A two-dimensional donor in a lens-shaped cavity and an electric field

Hard parabolas keep an electron to r + z < 4 and r − z < 4, with H = −½∇² − 1/r + 0.2z, in effective atomic units. Enclose E, the lowest level that is odd in y, in the continuum (y, z) plane.

Bounds are rounded outwards (lower ones down, upper ones up), as are the least and greatest ratios before they are added. Gaps come from the printed numbers.

The cavity runs from z = −2 to 2, so the free atom gives E ≥ −2/9 − 0.4.

With ξ = r + z, η = r − z and ψ = y f(ξ)g(η), r(H − ε)ψ/ψ = α(ξ) + β(η) − 1, where
  αf = −ξf″ − 1.5f′ + (0.05ξ² − ½εξ)f,
  βg = −ηg″ − 1.5g′ + (−0.05η² − ½εη)g.
For positive f and g that vanish at the wall, min α + min β ≥ 1 proves E ≥ ε, and max α + max β ≤ 1 proves E ≤ ε, since (H − ε)ψ/ψ then has one sign (Barta). Put ξ = 4t in f and η = 4t in g, with derivatives in t from now on. When a quotient's numerator and denominator are expanded in t^j(1 − t)^(n − j), it is a weighted mean of the ratios of their coefficients.

At ε = 0.17:
  αf = −0.25t f″ − 0.375f′ − (0.34t − 0.8t²)f, and a finite α needs f″(1) = −(3/2)f′(1),
  f = (1 − t)(35 − 23t − t² + 7t³ − 2t⁴) = 35 − 58t + 22t² + 8t³ − 9t⁴ + 2t⁵,
  α = (21.75 − 17.65t + 9.07t² − 4.31t³ − 3.18t⁴ + 6.28t⁵ − 1.6t⁶)/(35 − 23t − t² + 7t³ − 2t⁴),
  with ratios 21.75/35 ≈ 0.6214, 112.85/187 ≈ 0.6035, 247.07/409 ≈ 0.6041, 290.47/473 ≈ 0.6141, 188.06/308 ≈ 0.6106, 65.52/108 ≈ 0.6067, 10.36/16 ≈ 0.6475.
  βg = −0.25t g″ − 0.375g′ − (0.34t + 0.8t²)g, and a finite β needs g″(1) = −(3/2)g′(1),
  g = (1 − t)(22 − 3t + 2t² − 7t³ + 2t⁴) = 22 − 25t + 5t² − 9t³ + 9t⁴ − 2t⁵,
  β = (9.375 − 4.355t + 10.17t² − 12.03t³ + 0.78t⁴ + 4.92t⁵ − 1.6t⁶)/(22 − 3t + 2t² − 7t³ + 2t⁴),
  with ratios 9.375/22 ≈ 0.4261, 51.895/129 ≈ 0.4023, 129.02/317 ≈ 0.4070, 172.6/411 ≈ 0.4200, 122.785/293 ≈ 0.4191, 45.545/108 ≈ 0.4217, 7.26/16 ≈ 0.4538.
Since 0.603 + 0.402 > 1, E ≥ 0.17.

At ε = 0.24:
  αf = −0.25t f″ − 0.375f′ − (0.48t − 0.8t²)f,
  f = (1 − t)(41 − 21t − 9t² + 12t³ − 3t⁴) = 41 − 62t + 12t² + 21t³ − 15t⁴ + 3t⁵,
  α = (23.25 − 11.43t − 3.995t² + 8.145t³ − 12.96t⁴ + 11.04t⁵ − 2.4t⁶)/(41 − 21t − 9t² + 12t³ − 3t⁴),
  with ratios 23.25/41 ≈ 0.5671, 128.07/225 ≈ 0.5692, 287.605/501 ≈ 0.5741, 342.865/586 ≈ 0.5851, 221.955/384 ≈ 0.5780, 75.925/135 ≈ 0.5624, 11.65/20 ≈ 0.5825.
  βg = −0.25t g″ − 0.375g′ − (0.48t + 0.8t²)g,
  g = (1 − t)(11 − t − t² − t³) = 11 − 12t + t⁴,
  β = (4.5 − 0.78t − 3.82t² + 1.28t³ + 1.28t⁴ + 0.8t⁵)/(11 − t − t² − t³),
  with ratios 4.5/11 ≈ 0.4091, 21.72/54 ≈ 0.4022, 38.06/105 ≈ 0.3625, 30.14/100 ≈ 0.3014, 11.76/46 ≈ 0.2557, 3.26/8 ≈ 0.4075.
Since 0.586 + 0.410 < 1, E ≤ 0.24.

Polynomials fitted to flatten α and β do better, and are checked exactly. Numerical solutions guide the fits and each ε. The ranges are taken at ε ≈ E, and gaps are relative to the rise 0.414 above the free level. Degree 2 gave no enclosure.
degree | range of α | range of β | lower | upper | relative gap | seconds
3 | 0.093 | 0.076 | 0.11 | 0.31 | 0.48 | 0.2
4 | 0.044 | 0.052 | 0.154 | 0.245 | 0.22 | 0.1
6 | 3.2e-4 | 1.8e-4 | 0.19162 | 0.19206 | 0.0011 | 0.1
8 | 6.8e-6 | 5.9e-6 | 0.191845 | 0.191856 | 2.7e-5 | 0.2
11 | 4.3e-9 | 3.0e-9 | 0.1918504992 | 0.1918505055 | 1.5e-8 | 0.2
α and β approach the separation constants 0.5991 and 0.4009 (uncertified).

Varying the coefficient of z:
coefficient of z | lower | upper
−0.2 | 0.19185 | 0.19186
0 | 0.20148 | 0.20149
0.2 | 0.19185 | 0.19186
0.4 | 0.16318 | 0.16319
E is concave in that coefficient, so at 0.2 the chords give −0.144 ≤ ⟨z⟩ ≤ −0.048.